Grand potential of free fermions on the close-packed triangular bilayer at T = 1

The infinite close-packed triangular bilayer has sites A and B in each cell (r₁,r₂). The bonds are A–A(1,0), A–A(0,1), A–A(1,−1), A–B, A–B(−1,0), A–B(0,−1), B–B(1,0), B–B(0,1), B–B(1,−1) and their translates, where a bare letter means cell 0. Spinless fermions hop with the one-particle matrix h, whose elements are −1 on every bond, with site energies 2 on A and 0 on B measured from the chemical potential. With Boltzmann's constant 1, bound W = 1/2 − T ln 2 − Ω, where Ω is the grand potential per site.

Bounds are rounded outwards (lower ones down, upper ones up), and the gaps between them come from the printed numbers.

Over h's eigenvalues ε, Ω = ⟨ε⟩/2 − T⟨ln 2cosh(ε/2T)⟩. So W is the mean of g(x) = ln cosh((1/2)√x) over the spectrum of x = h². As a sum of T ln(1 + x/ν²) over Matsubara frequencies ν, g has derivatives of alternating sign. The absolute entries of h map the site weights (3, 2) to (30, 21), at most 21/2 times as much, so x ≤ 441/4.

Summing the squares in a row of hᵏ gives the diagonal of h²ᵏ.
At A, h²: 2² + 9×1² = 13; h⁴: 13² + 3×4² + 15×2² + 12×1² = 289; h⁶: 3×27² + 7×26² + 6×10² + 6×9² + 3×8² + 3×6² + 24×3² + 6×1² = 8527; h⁸: 289² + 3×144² + 3×116² + 6×92² + 6×90² + 6×49² + 6×36² + 9×32² + 3×24² + 6×22² + 6×16² + 6×12² + 18×10² + 6×6² + 18×4² + 6×1² = 326221.
At B, h²: 9×1² = 9; h⁴: 9² + 3×4² + 6×3² + 15×2² + 6×1² = 249; h⁶: 6×28² + 3×27² + 24² + 6×12² + 6×10² + 12×9² + 3×8² + 3×6² + 18×3² + 6×1² = 10371; h⁸: 249² + 6×158² + 3×144² + 3×116² + 6×106² + 6×92² + 6×81² + 6×36² + 12×34² + 9×32² + 3×24² + 6×18² + 6×16² + 6×12² + 6×6² + 18×4² + 6×1² = 509373.

For k = 0, 1, …, the moments mₖ = ⟨xᵏ⟩ begin 1, 11, 269, 9449, 417797, 21153251, 1153554995, 65580027209. The means of (441/4 − x)xᵏ begin 397/4, 3775/4, 80833/4, 2495821/4, 99635473/4, 4714363711/4.

A Gauss, Radau or Lobatto rule replaces the spectrum by a few weighted nodes with the same moments up to order K, fixing none, one or both ends of x's range as nodes. The others are the roots of a polynomial that is orthogonal under the weight which vanishes at those ends. The rule integrates a Hermite interpolant of g, whose remainder has one sign, so rules with a node at 0 give lower bounds and the others upper bounds.
K = 1: Lobatto gives (397/441) g(0) + (44/441) g(441/4), so W ≥ 0.454.
   Gauss gives g(11), so W ≤ 1.001.
K = 2: Radau gives (148/269) g(0) + (121/269) g(269/11), so W ≥ 0.803.
   Radau gives 0.9852 g(3775/397) + 0.014802 g(441/4) ≈ 0.8802 + 0.0675, so W ≤ 0.948.
K = 3: Lobatto gives 0.5005 g(0) + 0.49612 g(21.413) + 0.003416 g(441/4) ≈ 0 + 0.8088 + 0.0156, so W ≥ 0.824.
   Gauss, from the roots of 74x² − 3245x + 15789, gives 0.8341 g(5.574) + 0.1659 g(38.28) ≈ 0.482 + 0.399, so W ≤ 0.881.
K = 4: Radau, from the roots of 5263x² − 342331x + 3850632, gives 0.3897 g(0) + 0.5501 g(14.47) + 0.06016 g(50.58) ≈ 0 + 0.677 + 0.172, so W ≥ 0.849.
   Radau, from the roots of x² − 38.436x + 161.87, gives 0.78793 g(4.8145) + 0.2111 g(33.62) + 0.0009995 g(441/4) ≈ 0.402 + 0.466 + 0.005, so W ≤ 0.873.
K = 5: Lobatto, from the roots of x² − 60.386x + 631.88, gives 0.3723 g(0) + 0.552075 g(13.4677) + 0.075437 g(46.918) + 0.0002307 g(441/4) ≈ 0 + 0.64423 + 0.20615 + 0.00105, so W ≥ 0.8514.
   Gauss, from the roots of 750369x³ − 59796595x² + 1030882351x − 2344658487, gives 0.608567 g(2.6758) + 0.356326 g(20.7581) + 0.0351066 g(56.256) ≈ 0.18423 + 0.56847 + 0.10734, so W ≤ 0.8601.

Gaps are relative to the last row's midpoint, W ≈ 0.857, and some odd K are skipped.
K | W ≥ | W ≤ | gap/W
6 | 0.8559 | 0.8593 | 0.40%
7 | 0.8564 | 0.8580 | 0.19%
8 | 0.85715 | 0.85777 | 0.072%
10 | 0.85732 | 0.85744 | 0.014%
12 | 0.857363 | 0.857384 | 0.0025%
14 | 0.8573694 | 0.8573735 | 0.00048%
16 | 0.85737064 | 0.85737144 | 9.3×10⁻⁵%
These rules and 20 exact moments took 0.1 s. The high-temperature series begins 11/8 − 269/192 + 9449/2880 − 7102549/645120 ≈ −7.755, with growing terms. At K = 8, knowing only x ≤ 441/2 gives W ≤ 0.85784, and having no ceiling W ≤ 0.85792, which multiply the gap by 1.1 and 1.2.

Now reverse the hopping's sign on the A–A(0,1) bonds.
At A, h²: 2² + 9×1² = 13; h⁴: 13² + 2×7² + 4×5² + 4² + 13×2² + 6×1² = 441; h⁶: 58² + 4×46² + 2×40² + 2×25² + 4×20² + 2×13² + 2×12² + 11² + 2×10² + 6×9² + 6² + 5×4² + 18×3² + 2×2² + 10×1² = 19607.
At B, h²: 9×1² = 9; h⁴: 9² + 4² + 6×3² + 13×2² + 6×1² = 209; h⁶: 4×26² + 2×25² + 2×22² + 20² + 2×12² + 11² + 6×10² + 6×9² + 2×7² + 6² + 5×4² + 18×3² + 2×2² + 10×1² = 7211.
The moments become 1, 11, 325, 13409, 633989, 32271811, …, first differing at m₂. With the same K for both models, it takes K = 4 to prove that this raises Ω, by W ≤ 0.836 against the old bound, W ≥ 0.849.